Chiral 4-state clock chain, with J₁, J₂, J₃, D₂ and D₃

An infinite chain has angles φ that are multiples of 90°. The energy is the sum over i of w = J₁·cos(φᵢ − φᵢ₋₁) + J₂·cos(φᵢ − φᵢ₋₂) + J₃·cos(φᵢ − φᵢ₋₃) + D₂·cos(φᵢ − φᵢ₋₂ − 90°) + D₃·cos(φᵢ − φᵢ₋₃ − 90°). Bound the least energy per site, E₀, over all sequences, for (J₁, J₂, J₃, D₂, D₃) = (2, 1, −2, −1, −1), (−1, −2, 1, −1, 2) and (1, 1, −1, −2, 2).

Only the turns φᵢ − φᵢ₋₁ matter. Write each as a digit, in units of 90°. A sequence is a walk v → v′ on 16 states, the last two symbols, and w(x) is the cost of appending x. For any function u, u(v′) − u(v) telescopes, so E₀ ≥ min [w + u(v′) − u(v)] over all steps. Any cycle's mean cost is an upper bound, and the best u reaches the minimum mean cycle.

For (2, 1, −2, −1, −1), no step is cheaper than appending 2 to 20, so E₀ ≥ −2 − 1 − 2 = −5. Let fₖ(v) = min [w + fₖ₋₁(v′)], with f₀ = 0, be the least cost of k steps from v.

v | w(0) | w(1) | w(2) | w(3) | f₁ | f₂ | f₃ | f₄
00 | 1 | −2 | −1 | 2 | −2 | −4 | −6 | −11
01 | 0 | 1 | 0 | −1 | −1 | −2 | −6 | −9
02 | 3 | 2 | −3 | −2 | −3 | −5 | −10 | −13
03 | 4 | −1 | −4 | 1 | −4 | −7 | −10 | −15
10 | 2 | 1 | −2 | −1 | −2 | −5 | −8 | −12
11 | 3 | 0 | −3 | 0 | −3 | −5 | −7 | −11
12 | 2 | −1 | −2 | 1 | −2 | −4 | −8 | −11
13 | 1 | 0 | −1 | 0 | −1 | −5 | −8 | −12
20 | 5 | 0 | −5 | 0 | −5 | −8 | −10 | −15
21 | 2 | −3 | −2 | 3 | −3 | −6 | −8 | −10
22 | −1 | 0 | 1 | 0 | −1 | −6 | −9 | −11
23 | 2 | 3 | −2 | −3 | −3 | −8 | −11 | −14
30 | 4 | −3 | −4 | 3 | −4 | −7 | −9 | −14
31 | −1 | −2 | 1 | 2 | −2 | −5 | −7 | −9
32 | 0 | 3 | 0 | −3 | −3 | −6 | −11 | −14
33 | 5 | 2 | −5 | −2 | −5 | −8 | −11 | −16

Cutting the walk into free pieces of k steps gives E₀ ≥ min fₖ/k = −5, −4, −11/3, −4. Karp's algorithm finds the cycle (233), which gives E₀ ≤ −11/3, leaving gaps of 19%, 4.7%, 0, 4.7%. Gaps are relative to the full range of the energy per site, from the minimum to the maximum mean cycle, 43/6. Take u = min [fₖ + (11/3)k] over k = 0 to 4. Then no excess Δ = w + u(v′) − u(v) + 11/3 is negative:

v | u | Δ(0) | Δ(1) | Δ(2) | Δ(3)
00 | 0 | 14/3 | 5/3 | 8/3 | 16/3
01 | 0 | 11/3 | 14/3 | 11/3 | 8/3
02 | 0 | 16/3 | 17/3 | 2/3 | 1
03 | −1/3 | 23/3 | 3 | 0 | 11/3
10 | 0 | 17/3 | 14/3 | 5/3 | 7/3
11 | 0 | 20/3 | 11/3 | 2/3 | 11/3
12 | 0 | 13/3 | 8/3 | 5/3 | 4
13 | 0 | 13/3 | 11/3 | 8/3 | 7/3
20 | −4/3 | 10 | 5 | 0 | 14/3
21 | 0 | 17/3 | 2/3 | 5/3 | 20/3
22 | 0 | 4/3 | 11/3 | 14/3 | 3
23 | −2/3 | 6 | 22/3 | 7/3 | 0
30 | −1/3 | 8 | 1 | 0 | 20/3
31 | 0 | 8/3 | 5/3 | 14/3 | 17/3
32 | 0 | 7/3 | 20/3 | 11/3 | 0
33 | −4/3 | 29/3 | 7 | 0 | 5/3

Δ vanishes along 33 → 32 → 23 → 33, which repeats (233), so E₀ = (3J₃ + 2D₂ − J₁ − J₂)/3 = −11/3. No other cycle ties. A cheapest fault, …(233) 3 (233)…, pays 5/3 on 33 → 33. Now vary D₃ alone. As E₀ is concave, certificates at the crossings and limits (not shown) prove the whole table.

a ground state | E₀ | range
(3) | D₃ − 1 | D₃ ≤ −8/3
(233) | −11/3 | −8/3 ≤ D₃ ≤ 4/3
(23) | (−6 − D₃)/2 | 4/3 ≤ D₃ ≤ 8/3
(223) | (−5 − 3D₃)/3 | D₃ ≥ 8/3

For (−1, −2, 1, −1, 2), no step is cheaper than appending 0 to 30, so E₀ ≥ −1 − 2 − 2 = −5.

v | w(0) | w(1) | w(2) | w(3) | f₁ | f₂ | f₃ | f₄
00 | −2 | 1 | 2 | −1 | −2 | −4 | −8 | −10
01 | 0 | 1 | 0 | −1 | −1 | −2 | −5 | −9
02 | 0 | −1 | 0 | 1 | −1 | −5 | −7 | −10
03 | −2 | −1 | 2 | 1 | −2 | −7 | −9 | −11
10 | −1 | −2 | 1 | 2 | −2 | −3 | −5 | −9
11 | −3 | 0 | 3 | 0 | −3 | −5 | −6 | −8
12 | −1 | 2 | 1 | −2 | −2 | −5 | −9 | −10
13 | 1 | 0 | −1 | 0 | −1 | −4 | −8 | −10
20 | −4 | −3 | 4 | 3 | −4 | −6 | −8 | −12
21 | −4 | 3 | 4 | −3 | −4 | −6 | −7 | −11
22 | 2 | 3 | −2 | −3 | −3 | −6 | −10 | −12
23 | 2 | −3 | −2 | 3 | −3 | −7 | −8 | −11
30 | −5 | 0 | 5 | 0 | −5 | −7 | −9 | −13
31 | −1 | 4 | 1 | −4 | −4 | −5 | −8 | −12
32 | 3 | 0 | −3 | 0 | −3 | −6 | −9 | −13
33 | −1 | −4 | 1 | 4 | −4 | −8 | −9 | −12

So E₀ ≥ min fₖ/k = −5, −4, −10/3, −13/4. Karp's algorithm finds the cycle (13223), which gives E₀ ≤ −14/5, leaving gaps of 32%, 18%, 7.8%, 6.6%. Gaps are relative to the full range, 34/5. Take u = min [fₖ + (14/5)k] over k = 0 to 4. Then no excess Δ = w + u(v′) − u(v) + 14/5 is negative:

v | u | Δ(0) | Δ(1) | Δ(2) | Δ(3)
00 | 0 | 4/5 | 19/5 | 24/5 | 2/5
01 | 0 | 14/5 | 18/5 | 11/5 | 9/5
02 | 0 | 8/5 | 3/5 | 6/5 | 12/5
03 | −7/5 | 0 | 2 | 22/5 | 14/5
10 | 0 | 9/5 | 4/5 | 19/5 | 17/5
11 | −1/5 | 0 | 14/5 | 27/5 | 3
12 | −3/5 | 6/5 | 21/5 | 14/5 | 0
13 | 0 | 8/5 | 8/5 | 0 | 2/5
20 | −6/5 | 0 | 1 | 8 | 28/5
21 | −6/5 | 0 | 34/5 | 37/5 | 1
22 | −8/5 | 26/5 | 31/5 | 4/5 | 0
23 | −7/5 | 4 | 0 | 2/5 | 24/5
30 | −11/5 | 0 | 5 | 10 | 18/5
31 | −6/5 | 3 | 39/5 | 22/5 | 0
32 | −9/5 | 32/5 | 17/5 | 0 | 16/5
33 | −12/5 | 2 | 0 | 22/5 | 34/5

Δ vanishes along 23 → 31 → 13 → 32 → 22 → 23, which repeats (13223), so E₀ = (3J₂ + 2D₂ − 2J₁ − 2J₃ − 3D₃)/5 = −14/5. No other cycle ties. A cheapest fault, …(13223) 223 (13223)…, pays 2/5 on 23 → 32. Now vary D₂ alone.

a ground state | E₀ | range
(01) | D₂ | D₂ ≤ −6
(223) | (2D₂ − 6)/3 | −6 ≤ D₂ ≤ −3/2
(13223) | (2D₂ − 12)/5 | −3/2 ≤ D₂ ≤ −7/8
(003) | (−10 − 2D₂)/3 | −7/8 ≤ D₂ ≤ 4
(03) | −2 − D₂ | D₂ ≥ 4

For (1, 1, −1, −2, 2), no step is cheaper than appending 2 to 23, so E₀ ≥ −1 − 2 − 2 = −5.

v | w(0) | w(1) | w(2) | w(3) | f₁ | f₂ | f₃ | f₄
00 | 1 | 0 | −1 | 0 | −1 | −2 | −6 | −11
01 | 1 | 0 | −1 | 0 | −1 | −3 | −7 | −10
02 | 1 | 0 | −1 | 0 | −1 | −5 | −10 | −13
03 | 1 | 0 | −1 | 0 | −1 | −4 | −9 | −12
10 | 4 | −1 | −4 | 1 | −4 | −5 | −9 | −14
11 | 0 | −3 | 0 | 3 | −3 | −6 | −9 | −12
12 | −2 | 1 | 2 | −1 | −2 | −6 | −9 | −14
13 | 2 | 3 | −2 | −3 | −3 | −7 | −10 | −15
20 | 3 | −4 | −3 | 4 | −4 | −5 | −8 | −13
21 | −3 | −2 | 3 | 2 | −3 | −7 | −8 | −12
22 | −1 | 4 | 1 | −4 | −4 | −9 | −12 | −17
23 | 5 | 2 | −5 | −2 | −5 | −8 | −13 | −16
30 | 0 | −3 | 0 | 3 | −3 | −4 | −6 | −10
31 | −2 | 1 | 2 | −1 | −2 | −6 | −8 | −11
32 | 2 | 3 | −2 | −3 | −3 | −8 | −11 | −16
33 | 4 | −1 | −4 | 1 | −4 | −7 | −12 | −15

So E₀ ≥ min fₖ/k = −5, −9/2, −13/3, −17/4. Karp's algorithm finds the cycle (23), which gives E₀ ≤ −4, leaving gaps of 14%, 7.1%, 4.8%, 3.6%. Gaps are relative to the full range, 7. Take u = min [fₖ + 4k] over k = 0 to 4. Then no excess Δ = w + u(v′) − u(v) + 4 is negative:

v | u | Δ(0) | Δ(1) | Δ(2) | Δ(3)
00 | 0 | 5 | 4 | 3 | 4
01 | 0 | 5 | 4 | 3 | 4
02 | 0 | 5 | 4 | 2 | 3
03 | 0 | 5 | 4 | 3 | 4
10 | 0 | 8 | 3 | 0 | 5
11 | 0 | 4 | 1 | 4 | 7
12 | 0 | 2 | 5 | 5 | 2
13 | 0 | 6 | 7 | 2 | 1
20 | 0 | 7 | 0 | 1 | 8
21 | 0 | 1 | 2 | 7 | 6
22 | −1 | 4 | 9 | 5 | 0
23 | −1 | 10 | 7 | 0 | 3
30 | 0 | 4 | 1 | 4 | 7
31 | 0 | 2 | 5 | 6 | 3
32 | 0 | 6 | 7 | 1 | 0
33 | 0 | 8 | 3 | 0 | 5

Δ vanishes along 23 → 32 → 23, which repeats (23), so E₀ = (J₃ + 2D₂ − J₁ − D₃)/2 = −4. No other cycle ties. A cheapest fault, …(23) 223 (23)…, pays 1 on 32 → 22. Now vary D₂ alone.

a ground state | E₀ | range
(23) | D₂ − 2 | D₂ ≤ −1
(1) | −3 | −1 ≤ D₂ ≤ 2
(112) | (−5 − 2D₂)/3 | 2 ≤ D₂ ≤ 5
(03) | −D₂ | D₂ ≥ 5